A self-gravitating Bose mixture of 2 + 5 particles with masses 1 and 5

In the 3D continuum (ħ = 1), 2 bosons A of mass 1 and 5 bosons B of mass 5 attract through −g/r, with g = 1 for AA, 25 for BB and 5 for AB. Bound the lowest energy E at zero total momentum.

Final and intermediate bounds are rounded outwards (lower ones down, upper ones up). Gaps come from the printed bounds.

1. Sharing the kinetic energy. Give like pairs k = (pᵢ − pⱼ)/2, and unlike ones, with i in A, k = xpᵢ − ypⱼ, where x + y = 1. Each k is conjugate to its pair's separation, so if the kinetic energy is Σ ak², H is a sum of hydrogen atoms, each at least −g²/(4a). Let S and S′ be each species' sum of p², and ±Q its total momentum. Then Σ k² is (2S − Q²)/4 over AA, (5S′ − Q²)/4 over BB, and 5x²S + 2y²S′ + 2xyQ² over AB. Matching the kinetic energy fixes the three a. The best x below comes from a scan.
x = 5/6: (2/27)(2S − Q²)/4 + (2/27)(5S′ − Q²)/4 + (2/15)(125S/36 + S′/18 + 5Q²/18) = S/2 + S′/10,
so E ≥ −(1²/(2/27) + 10·25²/(2/27) + 10·5²/(2/15))/4 = −172527/8 ≥ −21570.
x = 0.9: (22/2209)(2S − Q²)/4 + (862/11045)(5S′ − Q²)/4 + (270/2209)(4.05S + S′/50 + 0.18Q²) = S/2 + S′/10,
so E ≥ −(1²/(22/2209) + 10·25²/(862/11045) + 10·5²/(270/2209))/4 ≥ −20560.

2. Local energy. For ψ > 0, E is at least the least Hψ/ψ (Barta). Take a product of e^(−cr) over pairs, with c = μg and μ the reduced mass. Every 1/r cancels, each pair leaves −c²/(2μ), and each angle leaves −w cos θ, with w the product of the corner's two c over its mass. Maximize each triangle's three angles together. With unit vectors eᵢ along the opposite sides, taken round the triangle, Σ wᵢ cos θᵢ = w₁w₂w₃(Σ 1/wᵢ² − |Σ eᵢ/wᵢ|²)/2. Drop the square, unless one 1/w outweighs the other two: then the maximum is on a line, the two larger w less the smallest. Here c = 1/2 for AA, 125/2 for BB and 25/6 for AB, and the pairs leave −1/4 − 10·(3125/4) − 10·(125/12) = −95003/12.
Five triangles AAB: w = 25/12, 25/12, 125/36 give at most ((125/36)·(25/12)/(25/12) + (125/36)·(25/12)/(25/12) + (25/12)·(25/12)/(125/36))/2 ≤ 4.098
20 triangles ABB: w = 625/36, 625/12, 625/12 give at most 625/12 + 625/12 − 625/36 ≤ 86.81
Ten triangles BBB: w = 3125/4, 3125/4, 3125/4 give at most 3·(3125/4)/2 ≤ 1172
So E ≥ −95003/12 − 5·4.098 − 20·86.81 − 10·1172 ≥ −21400.

3. Product states. Any state bounds E from above, by −V²/(4T) after the best dilation, where V is its attraction and T its kinetic energy less the centre of mass's. N particles of mass m add N(1/m − 1/27)⟨p²⟩/2 to T. Clouds from e^(−ar) and e^(−br) have ⟨1/r₁₂⟩ = ab(a² + 3ab + b²)/(a + b)³, which is 5a/8 at a = b. For e^(−ar²/2) and e^(−br²/2) it's 2√(ab/(π(a + b))). T is 26/27 of an A's ⟨p²⟩ plus 11/27 of a B's.
With A in e^(−r) and B in e^(−8r), T = 26/27 + (11/27)·64 = 730/27 and V = 5·1/8 + 250·5·8/8 + 50·8·(1² + 3·8 + 8²)/9³ ≥ 1299.4. So E ≤ −1299.4²/(4·(730/27)) ≤ −15610.
With A in e^(−r²/2) and B in e^(−20r²), T = 1.5·(26/27 + (11/27)·40) = 233/9 and V = (2/√π)(√(1/2) + 250·√20 + 50·√(40/41)) ≥ 1318.0. So E ≤ −1318.0²/(4·(233/9)) ≤ −16770.

Result: −20560 ≤ E ≤ −16770. Relative to the trial state's total binding, 16770, the gaps are 28.6% (shared kinetic energy at x = 5/6), 22.6% (shared kinetic energy at x = 0.9) and 27.6% (local energy).

Second case. 2 bosons A of mass 1 and 5 bosons B of mass 5 attract through −g/r, with g = 1 for AA, 1 for BB and 1 for AB.

1. Sharing the kinetic energy.
x = 5/6: (2/27)(2S − Q²)/4 + (2/27)(5S′ − Q²)/4 + (2/15)(125S/36 + S′/18 + 5Q²/18) = S/2 + S′/10,
so E ≥ −(1²/(2/27) + 10·1²/(2/27) + 10·1²/(2/15))/4 = −447/8 ≥ −55.88.
x = 0.8: (13/121)(2S − Q²)/4 + (43/605)(5S′ − Q²)/4 + (135/968)(3.2S + 0.08S′ + 0.32Q²) = S/2 + S′/10,
so E ≥ −(1²/(13/121) + 10·1²/(43/605) + 10·1²/(135/968))/4 ≥ −55.43.

2. Local energy. Here c = 1/2 for AA, 5/2 for BB and 5/6 for AB, and the pairs leave −1/4 − 10·(5/4) − 10·(5/12) = −203/12.
Five triangles AAB: w = 5/12, 5/12, 5/36 give at most 5/12 + 5/12 − 5/36 ≤ 0.6945
20 triangles ABB: w = 25/36, 5/12, 5/12 give at most ((25/36)·(5/12)/(5/12) + (25/36)·(5/12)/(5/12) + (5/12)·(5/12)/(25/36))/2 ≤ 0.8195
Ten triangles BBB: w = 5/4, 5/4, 5/4 give at most 3·(5/4)/2 = 1.875
So E ≥ −203/12 − 5·0.6945 − 20·0.8195 − 10·1.875 = −13327/240 ≥ −55.53.

3. Product states. T is 26/27 of an A's ⟨p²⟩ plus 11/27 of a B's.
With A in e^(−3r) and B in e^(−7r), T = (26/27)·9 + (11/27)·49 = 773/27 and V = 5·3/8 + 10·5·7/8 + 10·3·7·(3² + 3·3·7 + 7²)/10³ = 71.035. So E ≤ −71.035²/(4·(773/27)) ≤ −44.06.
With A in e^(−r²/2) and B in e^(−5r²/2), T = 1.5·(26/27 + (11/27)·5) = 9/2 and V = (2/√π)(√(1/2) + 10·√(5/2) + 10·√(5/6)) ≥ 28.939. So E ≤ −28.939²/(4·(9/2)) ≤ −46.52.

Result: −55.43 ≤ E ≤ −46.52. Relative to the trial state's total binding, 46.52, the gaps are 20.1% (shared kinetic energy at x = 5/6), 19.2% (shared kinetic energy at x = 0.8) and 19.4% (local energy). Alone, each species' energy is at least −N²(N − 1)mg²/16 (Hall–Post), or −1/4 − 125/4 in all, so mixing gains at least 15.02.

Third case. 2 bosons A of mass 1 and 5 bosons B of mass 5 attract through −g/r, with g = 2 for AA, 1 for BB and 1 for AB.

1. Sharing the kinetic energy.
x = 5/6: (2/27)(2S − Q²)/4 + (2/27)(5S′ − Q²)/4 + (2/15)(125S/36 + S′/18 + 5Q²/18) = S/2 + S′/10,
so E ≥ −(2²/(2/27) + 10·1²/(2/27) + 10·1²/(2/15))/4 = −66.
x = 3/4: (46/289)(2S − Q²)/4 + (94/1445)(5S′ − Q²)/4 + (216/1445)(45S/16 + S′/8 + 3Q²/8) = S/2 + S′/10,
so E ≥ −(2²/(46/289) + 10·1²/(94/1445) + 10·1²/(216/1445))/4 ≥ −61.44.

2. Local energy. Here c = 1 for AA, 5/2 for BB and 5/6 for AB, and the pairs leave −1 − 10·(5/4) − 10·(5/12) = −53/3.
Five triangles AAB: w = 5/6, 5/6, 5/36 give at most 5/6 + 5/6 − 5/36 ≤ 1.528
20 triangles ABB: w = 25/36, 5/12, 5/12 give at most ((25/36)·(5/12)/(5/12) + (25/36)·(5/12)/(5/12) + (5/12)·(5/12)/(25/36))/2 ≤ 0.8195
Ten triangles BBB: w = 5/4, 5/4, 5/4 give at most 3·(5/4)/2 = 1.875
So E ≥ −53/3 − 5·1.528 − 20·0.8195 − 10·1.875 = −9067/150 ≥ −60.45.

3. Product states. T is 26/27 of an A's ⟨p²⟩ plus 11/27 of a B's.
With A in e^(−4r) and B in e^(−9r), T = (26/27)·16 + (11/27)·81 = 1307/27 and V = 2·5·4/8 + 10·5·9/8 + 10·4·9·(4² + 3·4·9 + 9²)/13³ ≥ 94.841. So E ≤ −94.841²/(4·(1307/27)) ≤ −46.45.
With A in e^(−r²) and B in e^(−9r²/2), T = 1.5·((26/27)·2 + (11/27)·9) = 151/18 and V = (2/√π)(2·√1 + 10·√(9/2) + 10·√(18/11)) ≥ 40.627. So E ≤ −40.627²/(4·(151/18)) ≤ −49.18.

Result: −60.45 ≤ E ≤ −49.18. Relative to the trial state's total binding, 49.18, the gaps are 34.2% (shared kinetic energy at x = 5/6), 24.9% (shared kinetic energy at x = 3/4) and 22.9% (local energy). Alone, each species' energy is at least −N²(N − 1)mg²/16 (Hall–Post), or −1 − 125/4 in all, so mixing gains at least 16.93.